Cutting a C₂₂H₁₆ non-Kekulé diradical with four hexagons into fragments: lower bounds in the Hubbard model

The molecule is C₂₂H₁₆, with the SMILES [CH2]C(=Cc1cc2c3c(cccc3c1)[CH]C=C2)c1ccccc1. Its 22 carbons, numbered in that order, have one π orbital each, and the 25 bonds are 1–2–…–13, 14–15–16, 17–18–19–20–21–22, 2–17, 4–13, 6–16, 7–12, 8–14 and 17–22. The Hamiltonian is H = −t Σ hᵢⱼ + U Σ nᵢ↑nᵢ↓, where hᵢⱼ = Σσ (c†ᵢσ cⱼσ + h.c.) hops along a bond. Here t = 1 and U = 3, so energies are in units of t.

We bound E₀, the lowest energy of this finite lattice model with 22 π electrons, using interacting pieces of at most six atoms.

Bounds are rounded outwards (lower ones down, upper ones up), unless marked “about”. Gaps and percentages come from the printed numbers.

From above, the best determinant found, with Sᶻ = 1, gives −14.562 and a matrix-product state of bond dimension 300 gives E₀ ≤ −16.732, with a hopping energy of −26.2. For a lower bound, put xᵢ = nᵢ − 1 and qᵢ = xᵢ²/2. Since Σxᵢ = 0, the on-site terms equal 3Σqᵢ. If H is cut into pieces, E₀ is at least the sum of their lowest eigenvalues, each taken over all electron numbers N and spins S (Anderson's bound).

Start with the stars (an atom and its neighbours). A piece that lies inside a larger one is dropped. Each term is shared equally among those of the 21 pieces that contain it. Like pieces share a row.

piece | how many | N, S | energy ≥
−h₁₂ − (1/2)(h₂₃ + h₂,₁₇) + 3q₁ + q₂ + q₃ + (3/4)q₁₇ | 1 | 4, 1 | −1.6183
−(1/2)(h₂₃ + h₃₄) + q₂ + q₃ + (3/4)q₄ | 7 | 3, 1/2 | −0.9389
−(1/2)(h₂,₁₇ + h₁₇,₁₈ + h₁₇,₂₂) + q₂ + q₁₈ + q₂₂ + (3/4)q₁₇ | 2 | 4, 1 | −1.2180
−(1/2)(h₄₅ + h₅₆) + (3/4)(q₄ + q₆) + q₅ | 2 | 3, 1/2 | −0.9672
−(1/2)(h₅₆ + h₆₇ + h₆,₁₆) + q₅ + q₁₆ + (3/4)(q₆ + q₇) | 3 | 4, 1 | −1.2426
−(1/2)(h₆₇ + h₇₈ + h₇,₁₂) + (3/4)(q₆ + q₇ + q₈ + q₁₂) | 1 | 4, 1 | −1.2903
−(1/2)(h₉,₁₀ + h₁₀,₁₁) + q₉ + q₁₀ + q₁₁ | 5 | 3, 1/2 | −0.9101

So E₀ ≥ −1.6183 − 7×0.9389 − 2×1.2180 − 2×0.9672 − 3×1.2426 − 1.2903 − 5×0.9101 = −22.1296. The pieces' ground states disagree: ⟨h₂₃⟩ is 0.79 in {1, 2, 3, 17} but 1.25 in {2, 3, 4} (the symmetry-averaged trial state has 0.98), and ⟨q₁₇⟩ is 0.063 in {1, 2, 3, 17} but 0.196 in {2, 17, 18, 22} (the trial state has 0.160). Moving a little of a term to the piece where it contributes the higher energy raises the sum.

The next table tunes the shares, then adds a free-electron piece that spans the whole graph (its minimum is −Σ|one-electron levels|), and then lets overlapping pieces trade terms Sᵢ·Sⱼ, xᵢxⱼ and longer hops that cancel in the sum. A linking piece is a bond that those rings miss, with its neighbours if that makes at most six.

pieces | how many | atoms in each | equal | tuned | free piece | trades | gap/hopping energy | seconds
bonds | 25 | 2 | −36.22 | −36.16 | −25.94 | −25.94 | 35% | 3.4
stars | 21 | 3–4 | −22.13 | −19.74 | −19.74 | −19.47 | 10% | 5.6
connected triples | 35 | 3 | −24.25 | −22.58 | −21.45 | −21.40 | 18% | 8.9
hexagons with linking pieces | 7 | 5–6 | −20.45 | −19.52 | −19.13 | −18.89 | 8.2% | 20
connected sets of four | 55 | 4 | −24.28 | −19.30 | −19.30 | −18.60 | 7.1% | 36
bonds with all their neighbours | 24 | 4–6 | −21.82 | −18.86 | −18.86 | −18.01 | 4.9% | 47

For the bonds with all their neighbours, the three steps remove 58%, 0% and 17% of the equal shares' gap. The connected sets of four end above the hexagons with linking pieces, although the latter have up to six atoms. Without the free piece, the tuned bonds do worse than simply dropping U, which gives about −29.58.

Here is a whole certificate on the bonds with all their neighbours, with the shares from the column “tuned” rounded. One piece is left with no terms. Copies are images under the symmetries of H. A piece's slack is its mean in the symmetry-averaged trial state less its bound.

piece | copies | N, S | energy ≥ | slack
−0.95(h₁₂ + h₂₃) − 0.45h₂,₁₇ − 0.2h₃₄ + 2.8q₁ + 2.9q₂ + 2.45q₃ − 0.1q₄ + 0.1q₁₇ | 1 | 5, 1/2 | −1.721 | 0.142
−0.05(h₁₂ + h₂₃ + h₂,₁₇) + 0.2(q₁ + q₂) + 0.05q₃ + 0.1q₁₇ | 1 | 4, 1 | −0.099 | 0.027
−0.25h₂,₁₇ − 0.55h₁₇,₁₈ − 0.35h₁₇,₂₂ − 0.15h₁₈,₁₉ − 0.05q₂ + 1.5q₁₇ + 1.15q₁₈ + 0.05q₁₉ + 0.3q₂₂ | 2 | 5, 1/2 | −1.002 | 0.110
−0.4(h₃₄ + h₄,₁₃) − 0.55h₄₅ − 0.1h₅₆ + 0.25q₃ + 1.6q₄ + 1.45q₅ − 0.1q₆ + 0.3q₁₃ | 2 | 4, 1 or 6, 1 | −1.065 | 0.132
−0.05h₄₅ − 0.3h₅₆ − 0.2(h₆₇ + h₆,₁₆) − 0.05q₄ + 0.7q₅ + 0.85q₆ + 0.05q₇ + 0.1q₁₆ | 2 | 5, 1/2 | −0.570 | 0.076
−0.3(h₅₆ + h₆,₁₆) − 0.4h₆₇ − 0.1(h₇₈ + h₇,₁₂) + 0.3q₅ + 1.2q₆ + 0.95q₇ + 0.15q₁₆ | 2 | tie, 5 to 7 electrons | −0.874 | 0.119
−0.3h₅₆ − 0.25h₆₇ − 0.35h₆,₁₆ − 0.05h₁₅,₁₆ + 0.25q₅ + 1.2q₆ + 0.1q₇ − 0.1q₁₅ + 0.85q₁₆ | 2 | 4, 1 or 6, 1 | −0.712 | 0.119
−0.05(h₆₇ + h₇,₁₂) − 0.3h₇₈ − 0.2(h₈₉ + h₈,₁₄) + 0.6q₇ + 0.8q₈ + 0.1(q₉ + q₁₄) | 1 | tie, 5 to 7 electrons | −0.605 | 0.084
−0.15h₆,₁₆ − 0.4h₁₄,₁₅ − 0.55h₁₅,₁₆ − 0.15q₆ + 0.55q₁₄ + 1.55q₁₅ + 1.35q₁₆ | 2 | 4, 0 | −0.898 | 0.098
−0.25h₇₈ − 0.35h₈₉ − 0.3h₈,₁₄ − 0.05h₉,₁₀ + 0.1q₇ + 1.25q₈ + 0.8q₉ − 0.1q₁₀ + 0.15q₁₄ | 2 | 4, 1 or 6, 1 | −0.719 | 0.116
−0.15h₈₉ − 0.55h₉,₁₀ − 0.4h₁₀,₁₁ − 0.15q₈ + 1.4q₉ + 1.65q₁₀ + 0.55q₁₁ | 2 | 4, 0 | −0.875 | 0.094
−0.1h₁₇,₁₈ − 0.45h₁₈,₁₉ − 0.3h₁₉,₂₀ − 0.1q₁₇ + 0.95q₁₈ + 1.35q₁₉ + 0.35q₂₀ | 2 | 4, 0 | −0.695 | 0.069
−0.4h₁₈,₁₉ − 0.55h₁₉,₂₀ − 0.15h₂₀,₂₁ + 0.6q₁₈ + 1.75q₁₉ + 1.15q₂₀ − 0.15q₂₁ | 2 | 4, 0 | −0.890 | 0.086

So E₀ ≥ −1.721 − 0.099 − 2×1.002 − 2×1.065 − 2×0.570 − 2×0.874 − 2×0.712 − 0.605 − 2×0.898 − 2×0.719 − 2×0.875 − 2×0.695 − 2×0.890 = −19.025. The slacks of all copies add up to 2.291, which is this certificate's gap up to rounding, and 12% of that lies in the piece on {3, 4, 5, 6, 13} and its image. The best entry in the table of all the cuts gives −18.01 ≤ E₀ ≤ −16.732.